The transverse-field Ising model on a polyhedron of 4 triangles, 2 pentagons and 2 hexagons, at Γ = 1

With Pauli matrices on 11 sites, H = C − Γ Σ Xᵢ and C = Σ J ZᵢZⱼ over 17 bonds:
J = 1 on the path 1–2–…–11, 1–3, 1–7, 2–10, 4–6, 5–11, 6–8, 9–11
Bound the lowest energy E₀.

Bounds are rounded outwards (lower ones down, upper ones up), and the values g(b) are rounded down before they are summed. Errors come from the printed bounds.

C is least, −9, in 20 configurations, such as {2,3,5,7,9} down, which frustrates 2–3, 4–6, 6–8, 10–11. So −9 − 11×1 = −20 ≤ E₀ ≤ −11, the energy with every X = 1. Give each site half of its bonds' energy, of size at most ½Σ|J|. Xᵢ anticommutes with that, so E₀ ≥ −10×√(1² + 1.5²) − √(1² + 2²) ≥ −20.264. That ignores frustration. Sharing out only 0.4C, and bounding the rest by C's minimum, E₀ ≥ −0.6×9 − 10×√(1² + 0.6²) − √(1² + 0.8²) ≥ −18.343.

No off-diagonal element is positive, so E₀ ≥ min Hψ/ψ over configurations, for any ψ > 0 (Barta). Take ψ = r^(C/2) with r = 0.705. If flipping site i raises C by 2bᵢ, then Hψ/ψ = Σ g(bᵢ) with g(b) = −b/2 − 0.705ᵇ, which is at least −2.248 at b = 4, −1.851 at 3, −1.498 at 2, −1.205 at 1, −1 at 0, −0.919 at −1, −1.012 at −2, −1.354 at −3, −2.049 at −4. The worst configuration at each value of C:
C | configurations | down spins of the worst | Hψ/ψ
−9 | 20 | {2,3,5,7,9} | 4g(3) + 6g(1) + g(0) ≥ −15.634
−7 | 98 | {2,4,7,9} | 4g(3) + 4g(1) + g(0) + 2g(−1) ≥ −15.062
−5 | 232 | {1,3,6,10} | g(4) + 2g(3) + 4g(1) + 4g(−1) ≥ −14.446
−3 | 352 | {2,3,7,9} | 3g(3) + 4g(1) + 2g(−1) + g(−2) + g(−3) ≥ −14.577
−1 | 376 | {2,7,9} | 3g(3) + 3g(1) + 2g(−1) + g(−2) + 2g(−3) ≥ −14.726
1 | 334 | {1,3,6} | g(4) + 5g(1) + 2g(−1) + 3g(−3) ≥ −14.173
3 | 288 | {1,3,10} | 2g(3) + 2g(1) + 4g(−1) + 2g(−3) + g(−4) ≥ −14.545
5 | 192 | {2,9} | 2g(3) + g(1) + 4g(−1) + 3g(−3) + g(−4) ≥ −14.694
7 | 84 | {4,6} | g(2) + 2g(1) + 3g(−1) + 5g(−3) ≥ −13.435
9 | 46 | {1,2} | 3g(1) + 2g(−1) + 5g(−3) + g(−4) ≥ −14.272
11 | 24 | {1} | g(3) + 3g(−1) + 6g(−3) + g(−4) ≥ −14.781
17 | 2 | {} | 10g(−3) + g(−4) ≥ −15.589
So Barta's bound is E₀ ≥ −15.634.

The eigenvector certifies −14.25410 ≤ E₀ ≤ −14.25409. It has mean X ≈ 0.77, and weight ≈ 0.24 on the 20 minima of C. Optimized Barta and Rayleigh bounds, with sizes counted after symmetry, and errors from that upper end relative to the 3.25409 that it gains below −11:
  log ψ ∝ C (1 parameter): −15.629 (42%) and −14.107 (4.5%)
  a weight per bond (6 parameters): −15.064 (25%) and −14.144 (3.4%)
  + ZᵢZⱼ at distance 2 (13 parameters): −14.565 (9.6%) and −14.238 (0.49%)
  + all ZᵢZⱼ (18 parameters): −14.435 (5.6%) and −14.2488 (0.16%)
  + any function of each bᵢ (23 parameters, 0.1 s): −14.380 (3.9%) and −14.2515 (0.080%)
Minimizing ⟨H⟩ subject only to ⟨O†O⟩ ≥ 0 needs no enumeration. It gives −14.786 (16%; 58 moments) with O spanned by 1 and single Paulis, −14.777 (16%; 129 moments) with bond ZZ too and −14.298 (1.3%; 852 moments, 0.7 s) with all bond strings.

The two simple lower bounds at other fields, each retuned, with wC shared out among the sites and the rest bounded by C's minimum:
Γ | w | anticommutation ≥ | r | Barta ≥ | E₀ ≤
0.25 | 0.1 | −11.34 | 0.482 | −10.09 | −9.54
3 | 1 | −37.15 | 0.8623 | −35.22 | −34.27
10 | 1 | −111.32 | 0.9528 | −110.77 | −110.41